Bounds on the spin states of a ligand-centred triangle of ions of spin 3/2, 1/2 and 1/2

The cluster has seven orbitals and nine electrons, with model parameters in eV:
- ion A: orbitals d₁, d₂ and d₃ at ε = −8.8; U = 5, J = 0.8
- ions B and C: orbital d₁ at ε = −2; U = 5
- ligand L: orbitals x and y at ε = 0; no interaction
Each atom has Σ εᵢnᵢ + U Σ nᵢ↑nᵢ↓, plus Kanamori's (U − 5J/2)nᵢnⱼ − 2J Sᵢ·Sⱼ + J(c†ᵢ↑c†ᵢ↓cⱼ↓cⱼ↑ + h.c.) for each pair of its orbitals. The hopping −t Σσ (c†ᵢσ cⱼσ + h.c.) has t = 1 for A(d₁)–L(x); t = −0.5 for B(d₁)–L(x) and C(d₁)–L(x); t = 0.87 for B(d₁)–L(y); t = −0.87 for C(d₁)–L(y).

E(S) is this finite model's lowest energy with total spin S, measured from −22.6 eV, the rounded minimum without hopping. Which spin is lowest, and how much of the Hilbert space does a proof need?

Bounds are rounded outwards (lower ones down, upper ones up, after a tiny safety margin that can shift even round values). Unless stated otherwise, differences and percentages come from the printed numbers.

Write n(s) for an atom with n electrons and spin s. The atomic multiplets used below are
- A: 2(1) at −15; 3(3/2) at −18.6; 3(1/2) at −16.2; 4(1) at −15.6
- B and C: 0(0) at 0; 1(1/2) at −2; 2(0) at 1
- L: 0 for any filling

Sort the states of spin S into classes by the multiplet on each atom, merging classes that differ by a symmetry of the bond pattern. If a state's parts have lengths xₖ, then ⟨H⟩ ≥ Σ fₖxₖ² − 2Σ τₖₗxₖxₗ, where fₖ is class k's atomic energy and τₖₗ, for l < k, is the norm of the hopping between two classes. So this comparison matrix's lowest eigenvalue bounds E(S) from below. H also conserves the parity of the electron count in each of {A(d₁), B(d₁), C(d₁), L(x), L(y)}, A(d₂) and A(d₃), so each parity sector can have its own matrix, and E(S) is at least the least of their bounds. Numerically a lowest state lies in (odd, odd, odd) for S = 1/2, 3/2 and 5/2. There the matrix has 24 classes for S = 1/2, 18 classes for S = 3/2 and five classes for S = 5/2, of which the table lists the main ones.

class | A B C L | f | τ to earlier rows, S = 1/2 | τ to earlier rows, S = 3/2 | τ to earlier rows, S = 5/2 | x² at the bound, S = 3/2 | true weight
1 | 3(3/2) 1(1/2) 1(1/2) 4(0) | 0 | – | – | – | 0.532 | 0.746
2 | 3(1/2) 1(1/2) 1(1/2) 4(0) | 2.4 | – | – | no such state | 0.016 | <10⁻⁵
3 | 3(3/2) 2(0) 1(1/2) 3(1/2) | 3 | 1.42 to 1 | 1.42 to 1 | 1.42 to 1 | 0.210 | 0.154
4 | 4(1) 1(1/2) 1(1/2) 3(1/2) | 3 | 1.00 to 1, 1.00 to 2 | 1.00 to 1, 1.00 to 2 | 1.00 to 1 | 0.117 | 0.070
5 | 3(3/2) 2(0) 0(0) 4(0) | 5 | no such state | 1.42 to 3 | no such state | 0.013 | 0.003
6 | 4(1) 1(1/2) 0(0) 4(0) | 5 | 1.59 to 4 | 1.59 to 4 | no such state | 0.009 | 0.001
7 | 3(1/2) 2(0) 1(1/2) 3(1/2) | 5.4 | 1.42 to 2 | 1.42 to 2 | no such state | 0.007 | 0.00005
8 | 3(3/2) 2(0) 2(0) 2(0) | 6 | no such state | 1.74 to 3 | no such state | 0.015 | 0.009
9 | 3(3/2) 2(0) 2(0) 2(1) | 6 | 1.42 to 3 | 1.42 to 3 | 1.42 to 3 | 0.010 | <10⁻⁵
10 | 4(1) 2(0) 1(1/2) 2(0) | 6 | 1.15 to 3, 1.65 to 4, 0.816 to 7 | 1.15 to 3, 1.65 to 4, 0.816 to 7 | no such state | 0.032 | 0.005
11 | 4(1) 2(0) 1(1/2) 2(1) | 6 | 0.577 to 3, 1.23 to 4, 1.00 to 7 | 1.00 to 3, 1.23 to 4, 0.816 to 7 | 1.00 to 3, 1.23 to 4 | 0.023 | 0.010
12 | 2(1) 2(0) 1(1/2) 4(0) | 6.6 | 1.15 to 3, 0.816 to 7 | 1.15 to 3, 0.816 to 7 | no such state | 0.006 | 0.0003
13 | 4(1) 2(0) 0(0) 3(1/2) | 8 | 1.00 to 6, 1.00 to 10, 1.23 to 11 | 1.00 to 5, 1.00 to 6, 1.00 to 10, 1.23 to 11 | no such state | 0.004 | 0.0006
14 | 4(1) 2(0) 2(0) 1(1/2) | 9 | 1.15 to 9, 1.33 to 10, 1.51 to 11 | 1.00 to 8, 0.913 to 9, 1.33 to 10, 1.51 to 11 | no such state | 0.004 | 0.0009
the rest | … | … | … | … | … | 0.002 | <0.0001

With their entries unrounded, the whole matrices' lowest eigenvalues are at least −1.179, −1.360 and −0.897. Next, keep all states below a cut in f. Alone they give an upper bound. Keeping their coupling to the rest, whose own block is replaced by floors from its comparison matrix, gives a lower bound. For S = 3/2 the cuts keep 2, 7, 74 and 185 of 224 states. The last row is a verified diagonalization, and the others took 1.7 s in all.

method | E(1/2) | E(3/2) | E(5/2)
classes by charge alone | ≥ −1.440 | ≥ −1.446 | ≥ −0.904
classes by multiplet | ≥ −1.358 | ≥ −1.470 | ≥ −0.904
classes by multiplet and parity | ≥ −1.179 | ≥ −1.360 | ≥ −0.897
cut at 1 eV | [−1.179, 0.001] | [−1.360, 0.001] | [−0.897, 0.001]
cut at 3 eV | [−1.179, 0.001] | [−1.360, 0.001] | [−0.897, 0.001]
cut at 6 eV | [−1.030, −0.801] | [−1.003, −0.808] | [−0.877, −0.794]
cut at 10 eV | [−0.934, −0.933] | [−0.946, −0.945] | [−0.877, −0.876]
all states | [−0.9332, −0.9331] | [−0.9452, −0.9451] | [−0.8766, −0.8765]

For S = 3/2 the multiplet bound in the sector shown misses the last row's upper end by 0.4149 eV, or 44% of |E(3/2)|, which measures the gain from hopping. Making the true state's couplings between classes all negative accounts for <0.1% of the unrounded slack; that part is interference around loops of classes. Finer classes needn't help: for S = 3/2, splitting the charge classes by multiplet lowers the bound. The ground state is a quartet, and the doublet is 11.9 to 12.1 meV higher. Given its upper bound, the rows down to the cut at 10 eV already exclude the other spins shown.

With every hopping scaled, the bound by multiplet and parity and a numerical eigenvector give these brackets.

factor | E(1/2) | E(3/2) | E(5/2) | width/|E(3/2)|
0.25 | [−0.0635, −0.0624] | [−0.0645, −0.0624] | [−0.06229, −0.06214] | 3.4%
0.5 | [−0.262, −0.245] | [−0.278, −0.246] | [−0.2434, −0.2414] | 13%
1.5 | [−2.950, −1.966] | [−3.248, −2.016] | [−1.809, −1.749] | 61%
2 | [−5.294, −3.255] | [−5.475, −3.368] | [−2.867, −2.754] | 63%